Heat-bath dynamics of a binary source with two bits of memory

A doubly infinite stationary sequence of bits continues with a 1 after 00, 01, 10 and 11 with probabilities 1/2, 1/4, 3/4 and 3/4. At rate 1 each site is redrawn given all the others. Bound the generator's gap Δ in equilibrium.

All bounds are rounded outwards (lower ones down, upper ones up), and net rates are rounded down. The percentage width comes from the printed bounds, as does the percentage after “at least”, which is rounded down.

Minus the generator is H = Σhᵢ, with projectors hᵢ = 1 − (conditional average over site i). In each context, with a dot for that site, the odds of 0:1 are
4:3 in 00·00
4:9 in 00·01 10·00
6:1 in 00·10 01·00
2:3 in 00·11 11·00
2:1 in 01·01 10·10
9:1 in 01·10
1:1 in 01·11 11·10
4:27 in 10·01
2:9 in 10·11 11·01
1:9 in 11·11

Path coupling gives Δ ≥ κ if a one-site difference between two copies always heals faster, by κ, than it spreads. It spreads to a neighbour at the difference of that neighbour's two flip rates. The worst contexts, one for each net rate:
context | healing rate | spreading rates at offsets −2,−1,1,2 | net
0001·1101 | 1 | 16/35, 6/65, 1/6, 16/33 | −0.201
1001·1101 | 1 | 16/33, 6/65, 1/6, 16/33 | −0.229
0011·1100 | 1 | 16/35, 1/6, 1/6, 16/35 | −26/105
0011·1101 | 1 | 16/35, 1/6, 1/6, 16/33 | −106/385
1011·1101 | 1 | 16/33, 1/6, 1/6, 16/33 | −10/33
So it fails.

On 2 free sites (in parentheses) between fixed ones, the slowest blocks of H are
00(00,01,10,11)00: [[6,−3,−3,0], [−4,5,0,−1], [−4,0,5,−1], [0,−6,−6,12]]/7, eigenvalues 0, 5/7, 9/7, 2
00(00,01,10,11)01 (and 1 more with this spectrum): [[306,−189,−117,0], [−84,123,0,−39], [−156,0,247,−91], [0,−234,−182,416]]/273, characteristic polynomial x(x − 2)(39x² − 78x + 35), eigenvalues 0, (39 − 2√39)/39, (39 + 2√39)/39, 2
01(00,01,10,11)10: [[4,−2,−2,0], [−4,7,0,−3], [−4,0,7,−3], [0,−3,−3,6]]/6, eigenvalues 0, 5/6, 7/6, 2
01(00,01,10,11)11 (and 1 more with this spectrum): [[380,−270,−110,0], [−60,225,0,−165], [−220,0,517,−297], [0,−165,−33,198]]/330, characteristic polynomial x(x − 2)(220x² − 440x + 217), eigenvalues 0, 0.883, 1.12, 2
10(00,01,10,11)01: [[54,−27,−27,0], [−12,25,0,−13], [−12,0,25,−13], [0,−26,−26,52]]/39, eigenvalues 0, 25/39, 53/39, 2

On 3 free sites, the slowest blocks of H are
00(000,001,010,011,100,101,110,111)00: [[1170,−390,−390,0,−390,0,0,0], [−520,1280,0,−130,0,−630,0,0], [−520,0,780,−130,0,0,−130,0], [0,−780,−780,2106,0,0,0,−546], [−520,0,0,0,1280,−630,−130,0], [0,−280,0,0,−280,651,0,−91], [0,0,−780,0,−780,0,2106,−546], [0,0,0,−364,0,−819,−364,1547]]/910, eigenvalues 0, 0.529, 1.12, 1.29, 1.50, …
00(000,001,010,011,100,101,110,111)01 (and 1 more with this spectrum): [[141/91,−9/13,−3/7,0,−3/7,0,0,0], [−4/13,8/7,0,−1/7,0,−9/13,0,0], [−4/7,0,22/21,−1/3,0,0,−1/7,0], [0,−6/7,−2/3,223/105,0,0,0,−3/5], [−4/7,0,0,0,344/217,−27/31,−1/7,0], [0,−4/13,0,0,−4/31,2163/4030,0,−1/10], [0,0,−6/7,0,−6/7,0,195/77,−9/11], [0,0,0,−2/5,0,−9/10,−2/11,163/110]], eigenvalues 0, 0.569, 1.10, 1.25, 1.48, …

A short certificate, checked exactly, is M = 0.5{h₁,h₂} + 0.5{h₂,h₃} + {h₁,h₃} + ΣᵢΣ_P aᵢ(P) Pᵢ ≥ 0, where h = ΣP, with one projector P for each context:
context | a₁, a₂, a₃ | 1 − Σa
00·00 | 0.3, 0.25, 0.31 | 0.14
00·01 | 0.38, 0.18, 0.3 | 0.14
00·10 | 0.65, 0.2, 0.01 | 0.14
00·11 | 0.7, 0.32, −0.16 | 0.14
01·00 | 0, 0.2, 0.66 | 0.14
01·01 | 0.16, 0.1, 0.6 | 0.14
01·10 | 0.42, 0.03, 0.41 | 0.14
01·11 | 0.46, −0.05, 0.45 | 0.14
10·00 | 0.3, 0.18, 0.38 | 0.14
10·01 | 0.35, 0.15, 0.36 | 0.14
10·10 | 0.59, 0.1, 0.17 | 0.14
10·11 | 0.45, −0.1, 0.51 | 0.14
11·00 | −0.1, 0.32, 0.64 | 0.14
11·01 | 0.55, −0.1, 0.41 | 0.14
11·10 | 0.45, −0.05, 0.46 | 0.14
11·11 | 0.4, 0.08, 0.38 | 0.14
The anticommutators have total weight 1 at each distance up to 2, as in H², and farther terms commute and have products ≥ 0. So the translates of M add up to at most H² − 0.14H, and Δ ≥ 0.14.

The transfer matrix on 00, 01, 10, 11 is [[2,2,0,0], [0,0,3,1], [1,3,0,0], [0,0,1,3]]/4. From (x − 1)(16x³ − 4x² − 7x + 2) = 0 its top eigenvalue is 1, with left vector (1, 2, 2, 2) and right (1, 1, 1, 1). So P(000) = 1/14, P(001) = 1/14, P(010) = 3/14, P(011) = 1/14, P(100) = 1/14, P(101) = 3/14, P(110) = 1/14, P(111) = 3/14.

Upper bounds. A test function Σₓe^(ikx)uₓ gives Δ ≤ f/S, its Dirichlet form over its variance, per site. Below, [w] is 1 where the string w occurs and 0 elsewhere. For u = [0] at k = π, f sums probability × rate × |change|² over one direction of each move that contributes: 00(1→0)00 3/224 × 4/7 × 1; 00(1→0)01 9/224 × 4/13 × 1; 00(1→0)10 1/224 × 6/7 × 1; 00(1→0)11 3/224 × 2/5 × 1; 10(1→0)00 9/224 × 4/13 × 1; 10(1→0)01 27/224 × 4/31 × 1; 10(1→0)10 3/224 × 2/3 × 1; 10(1→0)11 9/224 × 2/11 × 1; 01(1→0)00 1/224 × 6/7 × 1; 01(1→0)01 3/224 × 2/3 × 1; 01(1→0)10 3/224 × 9/10 × 1; 01(1→0)11 9/224 × 1/2 × 1; 11(1→0)00 3/224 × 2/5 × 1; 11(1→0)01 9/224 × 2/11 × 1; 11(1→0)10 9/224 × 1/2 × 1; 11(1→0)11 27/224 × 1/10 × 1. S is the Fourier sum of the covariances at all distances. The best few distinct bounds from each length of string, with k the best multiple of π/2 or π/3 for each u:
u | mean | covariance at distance 0, 1, … | k | S | f | Δ ≤
[0] | 3/7 | 12/49, −2/49, 5/49 | π | 60/77 | 0.163 | 0.210
[01] | 2/7 | 10/49, −4/49, 31/392 | π | 62/77 | 0.214 | 0.266
[11] | 2/7 | 10/49, 13/98, 31/392 | 0 | 310/343 | 166/539 | 0.341
[010] | 3/14 | 33/196, −9/196, 117/1568 | π | 48/77 | 0.162 | 0.260
[101] | 3/14 | 33/196, −9/196, 117/1568 | π | 201/308 | 0.184 | 0.282
[0101] | 9/56 | 423/3136, −81/3136, 405/6272, −81/3136 | π | 2493/4928 | 0.1783 | 0.353
Optimizing u on 3, 4, 5, 7, 9 sites (4, 8, 16, 64, 256 parameters, 0.5 s) gives Δ ≤ 0.2067, 0.2067, 0.2061, 0.2060, 0.2059 at k = π.

Lower bounds. Let εₘ be the least nonzero level of m consecutive terms with the worst fixed boundary. Terms more than 2 apart commute, so their products are ≥ 0, and ‖h‖ ≤ 1. Squaring the block and adding its translates, as Knabe did, then gives Δ ≥ (mεₘ − 2²)/(m − 2), which no length below makes positive. More flexibly, a semidefinite program makes Σᵢⱼhᵢhⱼ/(m − |i − j|) − γΣhᵢ/m + Y⊗1 − 1⊗Y ≥ 0 on the block, where Y acts on the excited states of m − 1 terms, within each class of strings that they connect. Over all translates Y cancels and only distant products are missing, so H² ≥ γH and Δ ≥ γ.
m | largest matrix | εₘ ≥ | that boundary | unknowns in Y | γ | seconds
3 | 8 | 0.5286 | 00…00 | 96 | 0.176 | 0.06
4 | 16 | 0.4099 | 00…00 | 448 | 0.192 | 0.1
5 | 32 | 0.3586 | 00…00 | 1920 | 0.2007 | 2
6 | 64 | 0.3150 | 00…00 | – | not run | 0.04
7 | 128 | 0.2942 | 00…00 | – | not run | 0.1
8 | 256 | 0.2749 | 00…00 | – | not run | 0.5

What mattered at m = 5. Each version of that inequality is limited by a worst block state (uncertified), whose products at distance 0, 1, … add up to about the best γ, in units of its energy. With Y = 0 it has 16, 18, 32, 18, 16% of its energy on successive terms, whereas Y forces equal shares.
version | % of its energy in the leading contexts | products by distance | γ
Y = 0 | 00·00: 27, 00·01: 13, 10·00: 13, 00·10: 8, the rest: 39 | 1.0000, −0.3231, −0.6352, 0.0011, 0.0011 | 0.0438
no products beyond distance 2 | 01·10: 13, 01·11: 12, 11·10: 12, 00·00: 9, the rest: 54 | 1.000, −0.172, −0.635 | 0.192
full | 01·11: 13, 11·10: 13, 01·10: 9, 00·01: 8, the rest: 57 | 1.000, −0.163, −0.639, 0.0003, 0.002 | 0.2007

So 0.2007 ≤ Δ ≤ 0.2059, a width of 2.5% of the upper bound. The level ε₈ exceeds Δ by at least 33%.